Lower bounds from spin-reflection positivity for an open chain of 7 sites in the attractive Hubbard model

The seven sites have one orbital each, and the six bonds are 1–2–…–7. The Hamiltonian is H = −t Σ hᵢⱼ + U Σ nᵢ↑nᵢ↓, where hᵢⱼ = Σσ (c†ᵢσ cⱼσ + h.c.) hops along a bond. Here t = 1 and U = −1, so energies are in units of t.

E(N) is the lowest energy of this finite lattice model with N electrons. We certify E(4) and its even neighbours.

Bounds are rounded outwards (lower ones down, upper ones up), unless marked ≈. Differences and percentages come from the printed numbers, and errors marked < are rounded up.

Every multiplet of 4 electrons has a state with two of each spin. Its amplitudes form a 21×21 matrix W, indexed by the up and down occupations a and b. H acts as L(W) = TW + WT + D∘W, where T is the one-body operator for two spinless fermions, ∘ multiplies entries and D(a, b) = −a·b. So D is minus a Gram matrix.

Replacing a Hermitian W by |W| can't raise that term and changes no other, so some lowest state has W₀ ⪰ 0 (Lieb). If W ≻ 0 and L(W) ⪰ eW, then E(4) tr(W₀W) = tr(W₀L(W)) ≥ e tr(W₀W). This matrix form of Barta's bound needs only 21×21 factorizations for 441 amplitudes. The one-electron levels are ±1.848, ±1.414, ±0.765 and 0. W = 1 has L(W) = 2T − 2, so the lowest two give e ≈ 2×(−3.262) − 2 = −8.524. The best determinant found gives −7.16225 and a converged Lanczos vector −7.25770. Errors below are measured from the latter, as shares of the correlation energy between the two, 0.09545.

The matrix exp(−βT) is a number-projected BCS state, and multiplying its entries by exp(−gD), a Gutzwiller factor, keeps it positive. With tr W² = 1 and δ = 10⁻⁷ added to the diagonal, the largest e and the Rayleigh quotient bracket E(4) (a dash is below −100):

β | g = 0 | g = 0.05 | g = 0.1 | g = 0.2 | g = 0.3
0.3 | [−7.86, −4.8] | [−7.88, −4.7] | [−7.90, −4.6] | [−7.94, −4.4] | [−7.98, −4.2]
0.5 | [−7.63, −5.9] | [−7.65, −5.8] | [−7.68, −5.7] | [−7.72, −5.5] | [−7.77, −5.3]
0.7 | [−7.49, −6.51] | [−7.51, −6.44] | [−7.54, −6.37] | [−7.58, −6.2] | [−7.63, −6.0]
1.5 | [–, −7.09] | [−22, −7.10] | [−10.8, −7.10] | [−7.37, −7.08] | [−7.40, −7.00]
3 | [–, −7.170] | [−35, −7.203] | [−16.3, −7.227] | [−10.1, −7.243] | [−8.7, −7.216]
10 | [–, −7.14] | [−49, −7.184] | [−30, −7.211] | [−19, −7.235] | [−14.9, −7.220]

The best lower bound here, at β = 1.5 and g = 0.2, errs by 118%, and the best upper bound, at β = 3 and g = 0.2, by 15%. The latter state's own lower bound is worse than that of W = 1. Lanczos vectors grown from W = 1 needn't be positive, so δ is tuned for their lower bounds.

steps | least eigenvalue of W | δ | E(4) ≥ | error | E(4) ≤ | error
4 | −0.03 | 0.1 | −7.49 | 243% | −6.812 | 467%
8 | −0.004 | 0.1 | −7.38 | 128% | −7.2514 | 6.6%
12 | 2×10⁻⁴ | 0.003 | −7.271 | 14% | −7.25766 | 0.042%
16 | 3×10⁻⁴ | 3×10⁻⁴ | −7.25862 | 0.96% | −7.25770 | <0.02%

After 38 Lanczos steps, W's eigenvalues begin 0.984, 0.121, 0.089, 0.058 and 0.049. With δ = 10⁻⁷ it proves −7.25771 ≤ E(4) ≤ −7.25770, in 0.01 s. Other sectors go the same way.

N | size of W | free electrons | E(N) ≥ | E(N) ≤ | E(N) − E(N − 2)
2 | 7 | −3.696 | −3.9472 | −3.9471 | –
4 | 21 | −6.524 | −7.2578 | −7.2577 | [−3.3107, −3.3105]
6 | 35 | −8.054 | −9.5123 | −9.5122 | [−2.2546, −2.2544]
8 | 35 | −8.054 | −10.5123 | −10.5122 | [−1.0001, −0.9999]

So at N = 4 the next pair costs 1.0559 to 1.0563 more than the last, against 1.298 for free electrons.